Heat-bath dynamics of a solid-on-solid interface between two walls

Each site of an infinite chain has a height from 0 to 3. There may be no step of size 3. A configuration's weight has a factor 1/3 for each step of size 1 and 1/9 for each step of size 2. At rate 1 each site is redrawn given all the others. Bound the generator's gap Δ in equilibrium.

All bounds are rounded outwards (lower ones down, upper ones up). The percentage width comes from the printed bounds, as does the factor after “at least”, which is rounded down.

Minus the generator is H = Σhᵢ, with projectors hᵢ = 1 − (conditional average over site i). In each context, with a dot for that site, the odds of 0:1:2:3 are
81:9:1:0 in 0·0
9:9:1:0 in 0·1 1·0
1:1:1:0 in 0·2 2·0
0:1:1:0 in 0·3 3·0
9:81:9:1 in 1·1
1:9:9:1 in 1·2 2·1
0:1:1:1 in 1·3 3·1
1:9:81:9 in 2·2
0:1:9:9 in 2·3 3·2
0:1:9:81 in 3·3
The moves connect all fillings of 2 or more sites, so only constants are invariant.

Path coupling gives Δ ≥ κ if a one-site difference between two copies always heals faster, by κ, than it spreads. The same update rule extends to forbidden configurations, so the copies may pass through those. The difference heals at rate 1, and spreads at the total variation by which it shifts a neighbour's law. When the site beyond is 0, 1, 2, 3, that is:
difference | either side | worst total
0/1 | 720/1729, 729/1900, 17/60, 1/3 | 1440/1729
0/2 | 152/273, 17/38, 17/30, 9/19 | 17/15
0/3 | 81/91, 35/57, 35/57, 81/91 | 162/91
1/2 | 16/57, 2/5, 2/5, 16/57 | 4/5
1/3 | 9/19, 17/30, 17/38, 152/273 | 17/15
2/3 | 1/3, 17/60, 729/1900, 720/1729 | 1440/1729
So κ = 1 − 162/91 = −71/91, which fails.

H² is H plus anticommutators, and only nearby ones can be negative. They obey {hᵢ,hⱼ} ≥ −c(hᵢ + hⱼ), with c the largest canonical correlation below 1 between the two sites, given the rest. The leading cases, one for each nonzero value:
context | joint weights | c²
0··0 | [[81,9,1,0], [9,9,1,0], [1,1,1,0], [0,0,0,0]] | 0.203
0··1 | [[81,81,9,0], [9,81,9,1], [1,9,9,1], [0,0,0,0]] | 0.202
0··2 | [[81,81,81,0], [9,81,81,9], [1,9,81,9], [0,0,0,0]] | 0.218
0··3 | [[0,9,9,0], [0,9,9,9], [0,1,9,9], [0,0,0,0]] | 3249x² − 769x + 16 = 0, x = 0.214
1··1 | [[9,9,1,0], [9,81,9,1], [1,9,9,1], [0,1,1,1]] | 0.221
1··2 | [[9,9,9,0], [9,81,81,9], [1,9,81,9], [0,1,9,9]] | 0.228
So c ≤ 0.478: H² ≥ (1 − 2c)H gives Δ ≥ 0.044.

The transfer matrix on 0, 1, 2, 3 is [[9,3,1,0], [3,9,3,1], [1,3,9,3], [0,1,3,9]]/9. From (9x − 5)(9x − 10)(81x² − 189x + 92) = 0 its top eigenvalue is (21 + √73)/18, with eigenvector (1, 1.443, 1.443, 1). Unrounded, these give P(00) = 0.0988, P(01) = 0.0475, P(02) = 0.0158, P(10) = 0.0475, P(11) = 0.206, P(12) = 0.0686, P(13) = 0.0158, P(20) = 0.0158, P(21) = 0.0686, P(22) = 0.206, P(23) = 0.0475, P(31) = 0.0158, P(32) = 0.0475, P(33) = 0.0988.

Upper bounds. A test function Σₓe^(ikx)uₓ gives Δ ≤ f/S, its Dirichlet form over its variance, per site. Below, [w] is 1 where the string w occurs and 0 elsewhere. For u = [0] at k = 0, f sums probability × rate × |change|² over one direction of each move that contributes: 0(1→0)0 0.00669 × 81/91 × 1; 0(1→0)1 0.0290 × 9/19 × 1; 0(1→0)2 0.00965 × 1/3 × 1; 0(2→0)0 0.000743 × 81/91 × 1; 0(2→0)1 0.00322 × 9/19 × 1; 0(2→0)2 0.00965 × 1/3 × 1; 1(1→0)0 0.0290 × 9/19 × 1; 1(1→0)1 0.125 × 9/100 × 1; 1(1→0)2 0.0418 × 1/20 × 1; 1(2→0)0 0.00322 × 9/19 × 1; 1(2→0)1 0.0139 × 9/100 × 1; 1(2→0)2 0.0418 × 1/20 × 1; 1(3→0)1 0.00155 × 9/100 × 1; 1(3→0)2 0.00464 × 1/20 × 1; 2(1→0)0 0.00965 × 1/3 × 1; 2(1→0)1 0.0418 × 1/20 × 1; 2(1→0)2 0.0139 × 1/100 × 1; 2(2→0)0 0.00965 × 1/3 × 1; 2(2→0)1 0.0418 × 1/20 × 1; 2(2→0)2 0.125 × 1/100 × 1; 2(3→0)1 0.00464 × 1/20 × 1; 2(3→0)2 0.0139 × 1/100 × 1. S is the Fourier sum of the covariances at all distances, and both come from unrounded values. The best few distinct bounds from each length of string, with k the best multiple of π/2 or π/3 for each u:
u | mean | covariance at distance 0, 1, … | k | S | f | Δ ≤
height | 1.50 | 0.899, 0.608, 0.412 | 0 | 4.67 | 0.334 | 0.0716
[0] | 0.162 | 0.136, 0.0725, 0.0413 | 0 | 0.504 | 0.0730 | 0.145
[0] − [2] | −0.176 | 0.469, 0.242, 0.134 | 0 | 1.65 | 0.260 | 0.158
[0] − [3] | 0 | 0.324, 0.198, 0.126 | 0 | 1.479 | 0.1475 | 0.0998
[00] | 0.0988 | 0.0891, 0.0504, 0.0269 | 0 | 0.327 | 0.0698 | 0.214
[11] | 0.206 | 0.163, 0.0830, 0.0340 | 0 | 0.4630 | 0.1846 | 0.399
Optimizing u on 2, 3, 4, 5 sites (10, 36, 128, 456 parameters, 1 s) gives Δ ≤ 0.0715, 0.0714, 0.0714, 0.0714 at k = 0.

Lower bounds. Let εₘ be the least nonzero level of m consecutive terms with the worst fixed boundary. Terms more than 1 apart commute, so their products are ≥ 0, and ‖h‖ ≤ 1. Squaring the block and adding its translates, as Knabe did, then gives Δ ≥ (mεₘ − 1)/(m − 1). Gosset and Mozgunov's weights j(m + 1 − j) on the terms give (25/21)(ε₄ − 1/5) at m = 4. A semidefinite program also finds a γ for which H² − γH splits into positive m-term pieces and positive distant products, so Δ ≥ γ.
m | largest matrix | εₘ ≥ | that boundary | Knabe | Gosset–Mozgunov | unknowns in the program | γ | seconds
2 | 14 | 0.5227 | 1…2 | 0.0454 | 0.0454 | 56 | 0.0524 | 0.1
3 | 50 | 0.3320 | 1…2 | none | 2/45 | 932 | 0.0616 | 0.7
4 | 178 | 0.2402 | 1…2 | none | 0.0478 | – | not run | 0.2

So 0.0616 ≤ Δ ≤ 0.0714, a width of 14% of the upper bound. The level ε₄ exceeds Δ by a factor of at least 3.3.